Casimir bounds for Ni₁₃ as a gyroelongated hexagonal pyramid

All 13 sites are Ni²⁺ (s = 1). H = Σ J Sᵢ·Sⱼ over 30 bonds (model values, cm⁻¹):
J = 12 on the path 1–2–…–7, 1–6, 1–7, 1–8, 1–13, 2–8, 2–9, 2–13, 3–9, 3–10, 3–13, 4–10, 4–11, 4–13, 5–11, 5–12, 5–13, 6–12, 6–13
J = −4 on 7–8, 7–12, 8–9, 9–10, 10–11, 11–12
Bound E₀, the lowest of its 1,594,323 energies, by splitting H into solvable pieces.

Bounds are rounded outwards (lower ones down, upper ones up). Gaps, the slack and its shares come from the printed numbers.

If H is a sum of pieces, E₀ is at least the sum of their lowest eigenvalues. S(A) sums the spins on the sites A, so S(A)² = Σ s(s+1) + 2Σ Sᵢ·Sⱼ. Two such spins of sizes a and b, coupled to c (written a ⊗ b → c), have S(A)·S(B) = [c(c+1) − a(a+1) − b(b+1)]/2. Images are under the 12 symmetries generated by (2 6)(3 5)(7 8)(9 12)(10 11) and (1 2 3 4 5 6)(7 8 9 10 11 12).

Minimizing each bond, E₀ ≥ −24×12×1×(1 + 1) − 6×4×1×1 = −600. That would need S₁₃·S(1…6) = −6×2 = −12, below its minimum −7.

A star is a site with some of its neighbours. A linear program shares the couplings among stars:
  6 S₁·S(2,7,8,13) ≥ −6×1×(4 + 1) = −30 [12 images]
  −4 S₇·S₈ ≥ −4×1×1 = −4; likewise S₇·S₁₂, S₈·S₉, S₉·S₁₀, S₁₀·S₁₁ and S₁₁·S₁₂
Pairs in several pieces get their full J: 2×6 = 12 on 1–2, 1–7, 1–13 (and pairs equivalent by symmetry). So E₀ ≥ −12×30 − 6×4 = −384. No weights do better: ⟨Sᵢ·Sⱼ⟩ = −1 on 1–2, 1–13; −1.5 on 1–7; 1 on 7–8 (and images) obeys all such inequalities at this energy. But it makes S(1,2,8)² = 6 + 2×(−1 − 2×1.5) = −2, below its minimum 0.

Adding triangles:
  12 S₁₃·S(1…6) ≥ −12×1×(6 + 1) = −84
  6 S(1,2,8)² ≥ 0; likewise S(1,6,7)², S(2,3,9)², S(3,4,10)², S(4,5,11)² and S(5,6,12)²
  −4 S₇·S₈ ≥ −4×1×1 = −4; likewise S₇·S₁₂, S₈·S₉, S₉·S₁₀, S₁₀·S₁₁ and S₁₁·S₁₂
Subtract the squares' s(s+1) terms, 108×2 = 216. So E₀ ≥ −84 − 6×4 − 216 = −324. Bicliques such as S(1,2)·S(8,13) gain nothing.

S(A)², S(B)² and S(A)·S(B) commute, so mixed pieces are solvable too, bonded or not:
  (27/13) S₁·S(2,6,7,8,13) + (9/26) S(2,6,7,8,13)² is least at 1 ⊗ 3 → 2: (27/13)×(−4) + (9/26)×12 = −54/13 [6 images]
  2 S(1,2)·S(7,8,9,13) + (5/2) S(1,2)² + (3/26) S(7,8,9,13)² is least at 2 ⊗ 4 → 2: 2×(−10) + (5/2)×6 + (3/26)×20 = −35/13 [6 images]
  −(3/26) S(1,2,3)·S(4,5,11) + (9/52) S(4,5,11)² is least at 3 ⊗ 1 → 4: −(3/26)×3 + (9/52)×2 = 0 [12 images]
  (7/13) S(1,2,8)·S(7,9,13) + (14/13) S(1,2,8)² − (3/26) S(7,9,13)² is least at 1 ⊗ 3 → 2: (7/13)×(−4) + (14/13)×2 − (3/26)×12 = −18/13 [6 images]
  −(3/13) S₇·S(2,3,8,9,13) + (3/52) S(2,3,8,9,13)² is least at 1 ⊗ 2 → 3: −(3/13)×2 + (3/52)×6 = −3/26 [12 images]
  −(12/13) S₇·S(2,5,8,12,13) + (3/13) S(2,5,8,12,13)² is least at 1 ⊗ 2 → 3: −(12/13)×2 + (3/13)×6 = −6/13 [6 images]
  −(27/13) S₇·S(2,8,13) + (27/52) S(2,8,13)² is least at 1 ⊗ 2 → 3: −(27/13)×2 + (27/52)×6 = −27/26 [12 images]
  −(1/13) S₇·S₁₃ ≥ −(1/13)×1×1 = −1/13; likewise S₈·S₁₃, S₉·S₁₃, S₁₀·S₁₃, S₁₁·S₁₃ and S₁₂·S₁₃
Pairs in several pieces get their full J: 5 + 28/13 + 2×27/13 + 2×9/26 + 2×3/26 − 2×3/26 = 12 on 1–2; 9/13 − 6×3/26 = 0 on 1–3; 2×6/13 − 8×3/26 = 0 on 1–4; 28/13 + 27/13 + 2×2 + 27/26 + 9/13 + 7/13 + 6/13 + 2×9/26 + 3×3/26 = 12 on 1–7; 2 + 9/13 + 7/13 + 3/26 − 3/26 − 3/13 − 12/13 − 27/13 = 0 on 1–9; 6/13 − 2×3/26 − 3/13 = 0 on 1–10; 27/13 + 2×2 + 2×27/26 + 2×9/13 + 2×7/13 + 2×6/13 + 4×3/26 = 12 on 1–13; 9/13 + 2×7/13 + 2×3/13 + 2×3/26 − 2×3/13 − 2×12/13 − 2×27/13 = −4 on 7–8; 6/13 + 3/13 − 3×3/13 = 0 on 7–9; 2×27/26 + 2×9/13 + 7/13 + 2×6/13 + 3×3/13 + 4×3/26 − 1/13 − 4×3/13 − 12/13 − 2×27/13 = 0 on 7–13 (and pairs equivalent by symmetry). Subtract the squares' s(s+1) terms, (1245/13)×2 = 2490/13. So E₀ ≥ −6×54/13 − 6×35/13 − 6×18/13 − 12×3/26 − 6×6/13 − 12×27/26 − 6×1/13 − 2490/13 = −258.

Any state's mean energy bounds E₀ from above. A collinear state with 7…13 down frustrates 1–2, 1–6, 2–3, 3–4, 4–5, 5–6 and gives −18×12 − 6×4 + 6×12 = −168. In a coupled state Sᵢ acts as gᵢS(A) (projection theorem), with g = 1 at first. Joining A to B adds the energy K times the product S(A)·S(B), where K = Σ J gᵢgⱼ over the bonds between them:
  Align S(1,3,5) to 3: g = 1/3.
  Align S(7,12) to 2: g = 1/2, inner bonds −4×1 = −4.
  Align S(8,9) to 2: g = 1/2, inner bonds −4×1 = −4.
  Align S(10,11) to 2: g = 1/2, inner bonds −4×1 = −4.
  S₆ with S(7,12), 1 ⊗ 2 → 1: product (2 − 2 − 6)/2 = −3, K = 2×12×(1/2) = 12, energy −36; g scales by (2 − 3)/2 = −1/2 and 3/2.
  S(6,7,12) with S₁₃, 1 ⊗ 1 → 2: product (6 − 2 − 2)/2 = 1, K = 12×(−1/2) = −6, energy −6; g scales by 1/2 and 1/2.
  S₂ with S(8,9), 1 ⊗ 2 → 1: product (2 − 2 − 6)/2 = −3, K = 2×12×(1/2) = 12, energy −36; g scales by (2 − 3)/2 = −1/2 and 3/2.
  S₄ with S(10,11), 1 ⊗ 2 → 1: product (2 − 2 − 6)/2 = −3, K = 2×12×(1/2) = 12, energy −36; g scales by (2 − 3)/2 = −1/2 and 3/2.
  S(2,8,9) with S(4,10,11), 1 ⊗ 1 → 2: product (6 − 2 − 2)/2 = 1, K = −4×(3/4)×(3/4) = −2.25, energy −2.25; g scales by 1/2 and 1/2.
  S(2,4,8,9,10,11) with S(6,7,12,13), 2 ⊗ 2 → 4: product (20 − 6 − 6)/2 = 4, K = 2×12×(−1/4)×(1/2) − 2×4×(3/8)×(3/8) = −4.125, energy −16.5; g scales by 1/2 and 1/2.
  S(1,3,5) with S(2,4,6…13), 3 ⊗ 4 → 1: product (2 − 12 − 20)/2 = −15, K = 6×12×(−1/8)×(1/3) + 6×12×(3/16)×(1/3) + 3×12×(1/4)×(1/3) = 4.5, energy −67.5.
So E₀ ≤ −3×4 − 3×36 − 6 − 2.25 − 16.5 − 67.5 = −212.25, with S = 1.

method | certified E₀ | relative gap to −231.34
30 bonds | ≥ −600.00 | 159%
+ 279 stars | ≥ −384.00 | 66%
+ 18 triangles | ≥ −324.00 | 40%
+ 24 bicliques | ≥ −324.00 | 40%
66 pieces as above | ≥ −258.00 | 12%
best mixed pieces found on pairs, ≤ 6 connected sites, stars or bicliques (0.1 s) | ≥ −256.35 | 11%
SDP, ⟨O†O⟩ ≥ 0 for O linear in the spins (11 moments, <0.1 s) | ≥ −354.01 | 53%
SDP, O quadratic (308 moments, 0.2 s) | ≥ −239.52 | 3.5%
collinear | ≤ −168.00 | 27%
coupled | ≤ −212.25 | 8.3%
matrix-product state (80 multiplets kept, S = 1, 2 s) | ≤ −231.34 | 0

Uncertified ⟨Sᵢ·Sⱼ⟩, averaged over images, in the matrix-product state (coupled state in brackets): 0.784 (0.625) on 1–2, −1.356 (−1.219) on 1–7, −1.020 (−0.875) on 1–13, 0.794 (0.781) on 7–8. The last split's slack, −231.34 + 258 = 26.66, divides among its pieces by how far their means in that state (from unrounded correlations) exceed their minima:
piece | mean | minimum | share with images
2 S(1,2)·S(7,8,9,13) + 2.5 S(1,2)² + (3/26) S(7,8,9,13)² | −1.57 | −35/13 | 25%
(27/13) S₁·S(2,6,7,8,13) + (9/26) S(2,6,7,8,13)² | −3.05 | −54/13 | 25%
−(27/13) S₇·S(2,8,13) + (27/52) S(2,8,13)² | −0.55 | −27/26 | 22%
(7/13) S(1,2,8)·S(7,9,13) + (14/13) S(1,2,8)² − (3/26) S(7,9,13)² | −0.86 | −18/13 | 12%
−(12/13) S₇·S(2,5,8,12,13) + (3/13) S(2,5,8,12,13)² | −0.18 | −6/13 | 6%
−(3/26) S(1,2,3)·S(4,5,11) + (9/52) S(4,5,11)² | 0.14 | 0 | 6%
−(3/13) S₇·S(2,3,8,9,13) + (3/52) S(2,3,8,9,13)² | −0.05 | −3/26 | 3%
−(1/13) S₇·S₁₃ | −0.07 | −1/13 | <0.5%
Rounding makes the shares total 99%.